Combining N-representability conditions on a budget: 7 electrons in 6 orbitals of the radical anion of iminoborane with its H3–B–N–H4 dihedral at 100°

BH₂N⁻, the radical anion of iminoborane (SMILES B=N), turned about its B–N bond so that the dihedral H3–B–N–H4 is 100° (from 180°). Bond lengths in Å: B–N 1.36; N–H4 1.03. We keep 7 electrons in 6 localized ROHF/6-31G orbitals of the doublet, and freeze the other 8. Filled in the mean field: 1 = σ(N–H4), 2 = sp(B) − sp(N), 3 = π(B–N). Half filled: 4 = sp(B) + p(N). Empty: 5 = π*(B–N), 6 = σ*(N–H4).

H = Σ h_pq E_pq + ½ Σ (pq|rs)(E_pq E_rs − δ_qr E_ps), where E_pq = a_p†a_q + b_p†b_q, and a and b annihilate up and down electrons. Our bounds are for this finite model, defined by these rounded integrals, with h_pq = h_qp, (pq|rs) = (qp|rs) = (rs|pq) and all others zero. Repulsion integrals under 15 were replaced by their mean field. All energies are in millihartree.
h11 = −3254, h22 = −2921, h33 = −2775, h44 = −1808, h55 = −1936, h66 = −2377, h12 = 134, h13 = 7, h14 = 1, h15 = 191, h16 = −502, h23 = −16, h24 = 195, h25 = 299, h26 = 71, h34 = −386, h35 = 209, h45 = 1, h46 = 2, h56 = 1
(11|11) = 684, (11|22) = 478, (11|33) = 463, (11|44) = 287, (11|55) = 327, (11|66) = 653, (22|22) = 578, (22|33) = 487, (22|44) = 325, (22|55) = 380, (22|66) = 480, (33|33) = 516, (33|44) = 341, (33|55) = 374, (33|66) = 458, (44|44) = 402, (44|55) = 377, (44|66) = 278, (55|55) = 456, (55|66) = 318, (66|66) = 672
(12|12) = 34, (13|13) = 30, (15|15) = 25, (16|16) = 170, (23|23) = 32, (24|24) = 30, (25|25) = 61, (26|26) = 26, (34|34) = 67, (35|35) = 24, (36|36) = 19, (45|45) = 32
(11|12) = −36, (11|15) = −79, (11|16) = 32, (11|24) = −46, (11|25) = −56, (11|26) = −23, (11|34) = 92, (11|35) = −43, (22|12) = −23, (22|15) = −29, (22|16) = 120, (22|24) = −54, (22|25) = −87, (22|26) = −24, (22|34) = 80, (22|35) = −42, (22|56) = −20, (33|15) = −27, (33|16) = 112, (33|24) = −34, (33|25) = −58, (33|34) = 78, (33|35) = −38, (33|56) = −22, (44|16) = 48, (44|24) = 19, (44|25) = 15, (44|34) = −36, (55|15) = 17, (55|16) = 61, (55|34) = −17, (66|12) = −36, (66|15) = −76, (66|16) = 24, (66|24) = −49, (66|25) = −67, (66|26) = −24, (66|34) = 95, (66|35) = −46
(12|26) = 24, (13|36) = 19, (15|25) = 17, (15|34) = −24, (16|24) = −21, (16|25) = −36, (16|34) = 33, (16|35) = −19, (16|56) = −34, (24|25) = 27, (24|34) = −31, (25|34) = −39, (25|35) = 21, (34|35) = −27

What is the best lower bound on the energy E of the lowest doublet that we can find, if the conditions that we add to P, Q and G may cost 1200 in all? The variational 2-RDM (two-electron reduced density matrix) lower bound, or bootstrap, is a semidefinite program. Its unknowns are the one- and two-body moments (expectation values), and it minimizes ⟨H⟩ under conditions that the true state meets. The moments that it finds, the minimizer, need not be those of any state. They can be taken real, and averaged over spin rotations. For an open shell, averaging over rotations makes the program smaller but the bound weaker. We start with the sum rules ⟨N⟩ = 7, ⟨E_pq N⟩ = 7⟨E_pq⟩ and ⟨S²⟩ = ¾, and with ⟨O†O⟩ ≥ 0 for every O that removes two electrons (the P condition), adds two (Q) or moves one (G).

For orbital 1, say, α1 = a1†a1, β1 = b1†b1, α1′ = 1 − α1, n1 = E11, m1 = 2 − n1, q1 = n1 − 1, S1 is its spin, and z1, s1 and d1 project on zero, single and double occupation. A configuration lists the number of electrons in each orbital. The upper bound comes from a truncated configuration-interaction (CI) trial state, here CISD (up to two electrons moved from 222100), at −10635.877. Its main configurations, with their weights rounded down, are 222100 96.9%, 022102 0.82%, 211210 0.46%, 202120 0.38%, 212110 0.23%, 220210 0.14%. We build several such states with the help of full CI, which is affordable here, and pick one with a small error. Full CI also guides the search, by showing how much is left to gain. Numbers are computed in floating point unless they are called proved. Proved bounds are rounded outwards. Unproved energies and gains can be off by 1 in their last digit, as we round them so that they add up. Working uses the printed numbers, an expectation value given without working uses the unrounded moments, and a 0 may be a small number rounded.

P, Q and G give −10644.718, which leaves a gap of 8.841. We show a few of the moments, rounded, in units of 10⁻⁴. We mostly pick ones that differ a lot from the trial state's, or that a test below depends on.
moment | meaning | trial state | minimizer
n5 | electrons in π*(B–N) | 254 | 573
z1 | σ(N–H4) empty | 85 | 108
m1n6 | holes in σ(N–H4) times electrons in σ*(N–H4) | 360 | 476
n5n6 | electrons in π*(B–N) times electrons in σ*(N–H4) | 19 | 317
S1·S5 | spin correlation of σ(N–H4) and π*(B–N) | −9 | −51
E43 | an electron from π(B–N) to orbital 4 | −310 | −287
E61² | a pair from σ(N–H4) to σ*(N–H4) | −1787 | −1997
Against the trial state, the minimizer changes the terms of H that move no electrons by +15.88. Among the others, it saves most on moving an electron from π(B–N) to orbital 4 (−4.57), then a pair from σ(N–H4) to σ*(N–H4) (−3.56), then two electrons from σ(N–H4) and π(B–N) to orbital 4 and π*(B–N) (−3.48).

Erdahl's T1 condition is ⟨O†O + OO†⟩ ≥ 0 for any sum O of products of three annihilators. The three-body terms cancel. T2 is like T1, but for products of a creator followed by two annihilators. The negative eigenvalues of the whole T1 matrix, over spin orbitals, add up to −1716 in those units, with most weight on products of the orbitals 136 (14%), 126 (11%), 445 (9%) and 245 (8%). Those of T2 add up to −7269, led by 5†16 (6%), 1†15 (3%), 3†35 (3%) and 4†16 (3%).

To find the numbered tests, we scan thousands of simple inequalities at the minimizer, and pick a few that it breaks, favouring short ones with a large estimated gain.

(1) An odd number of electrons in σ(N–H4), π*(B–N) and σ*(N–H4) leaves a net spin. With Y = m1 + n5 − n6 − 1 and T = S1 + S5 + S6, Y + 2Tz is odd, so its square is at least 1, and averaging over rotations gives 3Y² + 4T² ≥ 3.
⟨Y²⟩ = ⟨1 − m1 − n5 + 3 n6 + 2 z1 + 2 d5 + 2 d6 + 2 m1n5 − 2 m1n6 − 2 n5n6⟩ = 10000 − 266 − 573 + 3(278) + 2(108) + 2(133) + 2(127) + 2(220) − 2(476) − 2(317) = 9585
⟨T²⟩ = ⟨¾ s1 + ¾ s5 + ¾ s6 + 2 S1·S5 + 2 S1·S6 + 2 S5·S6⟩ = ¾(50) + ¾(307) + ¾(23) + 2(−51) + 2(−16) + 2(12) = 175
⟨3Y² + 4T² − 3⟩ = 3(9585) + 4(175) − 30000 = −545, which is impossible. The trial state gives 215.

(2) The spin of σ(N–H4) can't pair fully with π*(B–N) and σ*(N–H4) at once. They have spin j ≤ 1, and its product with a spin ½ is at least −(j + 1)/2. So S1·(S5 + S6) ≥ −s1.
⟨s1 + S1·S5 + S1·S6⟩ = 50 + (−51) + (−16) = −17, which is impossible. The trial state gives 16.4. Mixing in 17/33.4 ≈ 51% of the trial state would repair it, so alone it can close at most that much of the gap.

(3) This tests the amplitude for moving two electrons from σ(N–H4) and σ*(N–H4) to π*(B–N) with the T2 operators u = b5†a1a6, v = b1†a1a5 and w = b6†a2a6, writing (u,v) for ⟨u†v + vu†⟩.
(u,u) = ⟨α1β5′α6 + α1′β5α6′⟩ = ⟨½ n6 + ¼ m1n5 − ¼ m1n6 − ¼ n5n6 + ⅓ S1·S5 + ⅓ S1·S6 + ⅓ S5·S6⟩ = ½(278) + ¼(220) − ¼(476) − ¼(317) + ⅓(−51) + ⅓(−16) + ⅓(12) ≈ −22.6, which is already impossible
(v,v) = ⟨α1β1′α5 + α1′β1α5′⟩ = ⟨½ m1 − z1 + ⅔ S1·S5⟩ = ½(266) − 108 + ⅔(−51) = −9, which is already impossible
(w,w) = ⟨α2α6β6′ + α2′α6′β6⟩ = ⟨½ n6 − d6 + ⅔ S2·S6⟩ = ½(278) − 127 + ⅔(2) ≈ 13.3
(u,v) = ⟨−a5†b5†b1a6⟩ = ⟨−½ E51E56⟩ = −½(−24) = 12
(u,w) = ⟨−a1†b6†b5a2⟩ = ⟨−⅓ E12E65 − ⅙ E62E15⟩ = −⅓(26) − ⅙(31) ≈ −13.8
(v,w) = 0
For O = 3u − 2v + w, (O,O) = 9(−22.6) + 4(−9) + 13.3 − 12(12) + 6(−13.8) − 4(0) ≈ −453, which is impossible. The trial state gives 124.

(4) An odd number of electrons in σ(N–H4), π*(B–N) and σ*(N–H4) leaves a net spin. With Y = m1 + n5 − n6 − 1 and T = S1 + S5 − S6, Y + 2Tz is odd, so 3Y² + 4T² ≥ 3.
⟨Y²⟩ = ⟨1 − m1 − n5 + 3 n6 + 2 z1 + 2 d5 + 2 d6 + 2 m1n5 − 2 m1n6 − 2 n5n6⟩ = 10000 − 266 − 573 + 3(278) + 2(108) + 2(133) + 2(127) + 2(220) − 2(476) − 2(317) = 9585
⟨T²⟩ = ⟨¾ s1 + ¾ s5 + ¾ s6 + 2 S1·S5 − 2 S1·S6 − 2 S5·S6⟩ = ¾(50) + ¾(307) + ¾(23) + 2(−51) − 2(−16) − 2(12) = 191
⟨3Y² + 4T² − 3⟩ = 3(9585) + 4(191) − 30000 = −481, which is impossible. The trial state gives 574.

T2′ extends T2 by letting each of its two squares add its own single annihilators, on any of the same orbitals, to O. Three sets in braces give the orbitals for each of O's three factors. Doublet or quartet limits O to that spin.
A condition's cost is its number of Lagrange multipliers: one for an equation or inequality, and r(r + 1)/2 for each spin block with r rows, which makes 2034 for P, Q and G. Its least eigenvalue is that of its matrix at the current minimizer, in the moments' units, with a row for each distinct product of operators. Its gain is the rise in the bound when we add it and solve again.
These are the candidates, each tried on its own. Some come from the tests. The others are of types drawn at random, with any orbitals picked from many choices for a large estimated gain, at this minimizer or at the one with another candidate added.
condition | cost | least eigenvalue | gain
(a) (2) alone | 1 | – | 0.078
(b) (3) with any coefficients | 6 | −33 | 0.463
(c) T1 on {3,4}{2,3,4}{1,2,4,5} | 328 | −105 | 1.796
(d) T2′ on {1,2,3,5}†{6}{1,5} | 387 | −47 | 0.810
(e) quartet T2 on {2,3,4,5,6}†{1,5,6}{2,5,6} | 465 | −54 | 1.624
(f) T1 on {1,5}{1,5,6}{1,2,3,4,5} | 520 | −41 | 1.812
(g) T2 on {1,2,5}†{1,6}{1,2,5} | 681 | −57 | 1.240
(h) T2′ on {1,2,5,6}†{1,5}{1,6} | 744 | −59 | 1.761

Do the gains add? We try some pairs.
conditions | cost | sum of their gains | gain together
(a) and (b) | 7 | 0.541 | 0.463
(a) and (g) | 682 | 1.318 | 1.240
(a) and (h) | 745 | 1.839 | 1.761
(b) and (g) | 687 | 1.703 | 1.240
(c) and (d) | 715 | 2.606 | 2.161
(c) and (g) | 1009 | 3.036 | 2.602
(c) and (h) | 1072 | 3.557 | 3.200
(d) and (e) | 852 | 2.434 | 1.703
(d) and (h) | 1131 | 2.571 | 1.761
(e) and (h) | 1209 | 3.385 | 2.196
(f) and (g) | 1201 | 3.052 | 2.243
(f) and (h) | 1264 | 3.573 | 2.290
Of these pairs, (f) and (h) overlap most, by 1.283. No pair gains much more than its parts.

These are all the combinations that fit the budget and leave no room for another candidate.
conditions | cost | sum of their gains | gain together
(a), (b), (c), (d) and (e) | 1187 | 4.771 | 2.961
(a), (b), (c) and (f) | 855 | 4.149 | 3.108
(a), (b), (c) and (g) | 1016 | 3.577 | 2.602
(a), (b), (c) and (h) | 1079 | 4.098 | 3.200
(a), (b), (d) and (f) | 914 | 3.163 | 1.864
(a), (b), (d) and (g) | 1075 | 2.591 | 1.240
(a), (b), (d) and (h) | 1138 | 3.112 | 1.761
(a), (b), (e) and (f) | 992 | 3.977 | 2.312
(a), (b), (e) and (g) | 1153 | 3.405 | 1.979
We keep (a), (b), (c) and (h). Adding up the separate gains would have chosen (a), (b), (c), (d) and (e), and lost 0.239.

The gap is now 5.641. What is still wrong with the minimizer?
moment | meaning | trial state | minimizer
n5 | electrons in π*(B–N) | 254 | 546
q4 | excess electrons in orbital 4 | 104 | −9
z2 | orbital 2 empty | 51 | 93
m2n5 | holes in orbital 2 times electrons in π*(B–N) | 287 | 449
E43 | an electron from π(B–N) to orbital 4 | −310 | −302
Against the trial state, the minimizer changes the terms of H that move no electrons by +13.51. Among the others, it saves most on moving an electron from π(B–N) to orbital 4 (−3.47), then two electrons from σ(N–H4) and π(B–N) to orbital 4 and π*(B–N) (−2.09), then a pair from σ(N–H4) to σ*(N–H4) (−1.70).

The negative eigenvalues of T1 add up to −748, led by 136 (11%), 126 (11%), 156 (10%) and 355 (8%). Those of T2 add up to −3498, led by 5†16 (5%), 4†16 (4%), 3†16 (4%) and 1†15 (3%).

(5) An odd number of electrons in σ(N–H4), orbital 2, π*(B–N) and σ*(N–H4) leaves a net spin. With Y = m1 + m2 − n5 − n6 + 1 and T = S1 + S2 + S5 + S6, Y + 2Tz is odd, so 3Y² + 4T² ≥ 3.
⟨Y²⟩ = ⟨1 + 3 m1 + 3 m2 − n5 − n6 + 2 z1 + 2 z2 + 2 d5 + 2 d6 + 2 m1m2 − 2 m1n5 − 2 m1n6 − 2 m2n5 − 2 m2n6 + 2 n5n6⟩ = 9757
⟨T²⟩ = ⟨¾ s1 + ¾ s2 + ¾ s5 + ¾ s6 + 2 S1·S2 + 2 S1·S5 + 2 S1·S6 + 2 S2·S5 + 2 S2·S6 + 2 S5·S6⟩ = 145
⟨3Y² + 4T² − 3⟩ = 3(9757) + 4(145) − 30000 = −149, which is impossible. The trial state gives 201.

(6) This tests the amplitude for moving an electron from orbital 2 to π(B–N) with the T2 operators u = b2†a2a5, v = b3†a2a5 and w = b2†a1a5.
(u,u) = ⟨α2β2′α5 + α2′β2α5′⟩ = ⟨½ m2 − z2 + ⅔ S2·S5⟩ = 2
(v,v) = ⟨α2β3′α5 + α2′β3α5′⟩ = ⟨½ m2 − ¼ m2m3 − ¼ m2n5 + ¼ m3n5 + ⅓ S2·S3 + ⅓ S2·S5 + ⅓ S3·S5⟩ = 57
(w,w) = ⟨α1β2′α5 + α1′β2α5′⟩ = ⟨½ m1 − ¼ m1m2 − ¼ m1n5 + ¼ m2n5 + ⅓ S1·S2 + ⅓ S1·S5 + ⅓ S2·S5⟩ = 142
(u,v) = ⟨b3†b2α2′ − b3†b2α5⟩ = ⟨½ E32m2 − ⅓ E32n5 − ⅙ E52E35⟩ = 16
(u,w) = ⟨−a2†a1 + a2†a1β2′ + a2†a1α5⟩ = ⟨−½ E21 + ½ m2E21 + ⅙ E21n5 − ⅙ E51E25⟩ = −15
(v,w) = ⟨−a1†b3†b2a2⟩ = ⟨−½ E12E32⟩ = 21
For O = 7u − 2v + w, (O,O) = 49(2) + 4(57) + 142 − 28(16) + 14(−15) − 4(21) = −274, which is impossible. The trial state gives 449.

Leaving out each addition in turn would lose 0.000, 0.000, 1.439 and 1.222. So (3) with any coefficients, for one, could now be dropped. For comparison, P, Q and G would leave 3.786 with all of T1 at a cost of 2695, or 1.849 with all of T2′ at a cost of 30201.

For the member of the multiplet with Sz = S, which S₊ annihilates, instead of the average over rotations, P, Q and G alone would cost 5772 and leave an energy gap of 4.776.

For the conditions that we kept, the Lagrange multipliers write H as a constant plus terms with nonnegative expectation values (a sum-of-squares certificate, too long to print). Rounding them and the trial state, checking in exact arithmetic and rounding the result outwards proves −10641.519 ≤ E ≤ −10635.877.
Evaluating the certificate in the trial state shows where the remaining gap is, rounded so as to add up: 0.439 in P, 1.121 in Q, 3.000 in G, 0.535 in T1 on {3,4}{2,3,4}{1,2,4,5} and 0.546 in T2′ on {1,2,5,6}†{1,5}{1,6}. The other conditions have under 0.001 each. Full CI gives −10637.485, so 1.608 of the gap is the trial state's own error.